Temple's bound for BeHe₄H₃¹⁴⁺ as a piece of the diamond lattice

Nuclei 1–8, of charges 1, 1, 2, 2, 2, 2, 4, 1, are fixed at (0,2,1), (1,1,2), (2,0,1), (2,2,3), (3,1,0), (3,3,2), (4,2,1) and (5,3,0), in units of 0.8/√3. An electron in ℝ³, at distances r₁, …, r₈ from them, has H = −½Δ − 1/r₁ − 1/r₂ − 2/r₃ − 2/r₄ − 2/r₅ − 2/r₆ − 4/r₇ − 1/r₈ in atomic units. We enclose its ground energy E from a trial function's mean ⟨H⟩ and variance σ².

Bounds are rounded outwards (lower ones down, upper ones up), and gaps come from the printed numbers. Each basis's ⟨H⟩ and Eckart's numerator are rounded up, and ρ and Eckart's denominator down.

The point group Cs makes the sites within {3,4} and {5,6} equivalent. The distances, which the sums use unrounded, are
site | to 1 | to 2 | to 3 | to 4 | to 5 | to 6 | to 7 | to 8 | others' charge/distance, summed | ⟨H⟩ in its 1s orbital
1 | 0 | 0.8 | 1.31 | 1.31 | 1.53 | 1.53 | 1.85 | 2.4 | 9.50 | −8.56
2 | 0.8 | 0 | 0.8 | 0.8 | 1.31 | 1.31 | 1.53 | 2.26 | 12.4 | −9.75
3 | 1.31 | 0.8 | 0 | 1.31 | 0.8 | 1.53 | 1.31 | 2.01 | 10.9 | −12.4
5 | 1.53 | 1.31 | 0.8 | 1.53 | 0 | 1.31 | 0.8 | 1.31 | 12.5 | −13.6
7 | 1.85 | 1.53 | 1.31 | 1.31 | 0.8 | 0.8 | 0 | 0.8 | 10.5 | −18.5
8 | 2.4 | 2.26 | 2.01 | 2.01 | 1.31 | 1.31 | 0.8 | 0 | 10.9 | −8.94

The ground state has no node, so the group leaves it unchanged, and all trial functions below are invariant too. If ρ is at most the next level of that symmetry, then ⟨(H−E)(H−ρ)⟩ ≥ 0, so E ≥ ⟨H⟩ − σ²/(ρ − ⟨H⟩) once ⟨H⟩ < ρ. Birman–Schwinger with N Sturmian shells on each of the 8 sites and a bounded tail certifies these floors under the first three such levels:
N | lowest | second | third | time
2 | −29.5 | −20.7 | −20.0 | 50 ms
4 | −20.9 | −15.1 | −12.6 | 80 ms
6 | −19.4 | −14.4 | −11.8 | 0.3 s
8 | −19.0 | −14.3 | −11.6 | 1.8 s
9 | −18.92 | −14.23 | −11.56 | 3.7 s
So take ρ = −14.3.

As a first trial function u, add up
e^(−12rᵢ²) for i = 5,6;
3e^(−1.5r₇²) + 10e^(−12r₇²);
−e^(−1.5r₈²).
With T = −½Δ and V = T − H, normalized u has ⟨T⟩ = 7.27, ⟨V⟩ = 25.15, ‖Tu‖² = 159.7, 2⟨Tu,Vu⟩ = 563.9 and ⟨V²⟩ = 810.3. So ⟨H⟩ is in [−17.89, −17.88] and σ² = ‖Hu‖² − ⟨H⟩² ≈ 159.7 − 563.9 + 810.3 − 319.9, from unrounded integrals, is at most 86.2, which gives E ≥ −17.89 − 86.2/3.58 ≥ −42.0.

Now give each site Gaussians with exponents 0.3×2.5ʲ, j = 0–31 for s, 1–10 for p, 1–6 for d and 2–4 for f, and keep their combinations of that symmetry; the interval integrals take 55 s. Temple uses the Ritz vector, and Lehmann's bound is Temple's maximized over the basis, which grows in j or in angular momentum, whichever gives the smaller σ². The split is the percentage of σ² within 0.03 of a site, from 0.03 to 0.3, and beyond 0.3 (uncertified).
basis | size | ⟨H⟩ | σ² ≤ | split | Temple | Lehmann | its gap/(−E)
s, j≤3 | 24 | −17.74 | 59.6 | 34/55/11 | −35.1 | −28.7 | 59%
s, j≤6 | 42 | −18.58 | 50.5 | 83/15/2 | −30.4 | −25.0 | 34%
s, j≤10 | 66 | −18.61 | 11.7 | 86/4/10 | −21.4 | −20.9 | 12%
s, j≤15 | 96 | −18.610 | 2.57 | 42/14/44 | −19.21 | −19.16 | 2.9%
sp, j≤15 | 236 | −18.728 | 1.14 | 89/2/9 | −18.99 | −18.97 | 1.3%
sp, j≤20 | 266 | −18.7286 | 0.228 | 48/8/44 | −18.781 | −18.775 | 0.25%
spd, j≤20 | 398 | −18.7329 | 0.114 | 91/2/7 | −18.759 | −18.758 | 0.13%
spd, j≤25 | 428 | −18.73296 | 0.0212 | 50/10/40 | −18.7378 | −18.7374 | 0.024%
spd, j≤31 | 464 | −18.73296 | 0.0114 | 7/18/75 | −18.7356 | −18.7353 | 0.012%
spdf, j≤31 | 554 | −18.733151 | 0.00211 | 37/21/42 | −18.73363 | −18.73355 | 0.0021%
In the last row Temple's bound is 0.00211/4.43 ≈ 0.00048 under ⟨H⟩, and beats the Sturmian floor −18.92.

Raising the top exponent from 2.7×10⁷ to 2.7×10⁹ divides σ² by 5.4 and lifts Temple's bound by 0.021, while the unrounded ⟨H⟩ moves by less than 10⁻⁹. A missing cusp costs variance in proportion to (charge × ψ)² at the site. The best ψ has |ψ| = 0.0076 at {1}, |ψ| = 0.039 at {2}, |ψ| = 0.11 at {3,4}, |ψ| = 0.51 at {5,6}, |ψ| = 4.3 at {7} and |ψ| = 0.16 at {8}, which, counting every site, predicts shares of <1%, <1%, <1%, 1%, 99% and <1%; within 0.03 of the sites, the row spd, j≤20 has <1%, <1%, <1%, 1%, 99% and <1%. In the row s, j≤6, Lehmann's vector cuts Temple's error, measured from −18.733151, 1.9-fold although only 70% of it is the wanted state; 21% is the last row's second Ritz state, at −14.2.

Leaving out some of the 554 functions moves the two unrounded bounds as follows:
left out | ⟨H⟩ rises by | Lehmann falls by
j>10 | 0.00013 | 0.87
exponents up to 0.75 | 8.3×10⁻⁶ | 3.2×10⁻⁵
p | 0.0059 | 0.042
d | 0.0016 | 0.010
f | 0.00018 | 0.0017
those on {1} | 3.0×10⁻⁶ | 3.0×10⁻⁵
those on {2} | 1.5×10⁻⁵ | 0.00020
those on {3,4} | 0.00076 | 0.0020
those on {5,6} | 0.018 | 0.057
those on {7} | 1.1 | 1.1
those on {8} | 0.00029 | 0.0045

The second level's floor from N = 2, −20.7, is under E itself and can't serve as ρ. With ρ = −15.1 from N = 4, Temple's last gap would be 0.00058 in place of 0.00048. Lehmann's method with two levels under ρ = −11.6 gives E ≥ −18.73340. Its floor for the second level of this symmetry, with the second Ritz value, puts that level in [−14.15125, −14.15059], which is [4.58190, 4.58281] above E. By Eckart's inequality, at most (⟨H⟩ − E)/(ρ − E) ≤ 0.00025/4.43 ≤ 5.7×10⁻⁵ of the last Ritz vector's squared norm lies outside the true state. Altogether −18.7334 ≤ E ≤ −18.733151.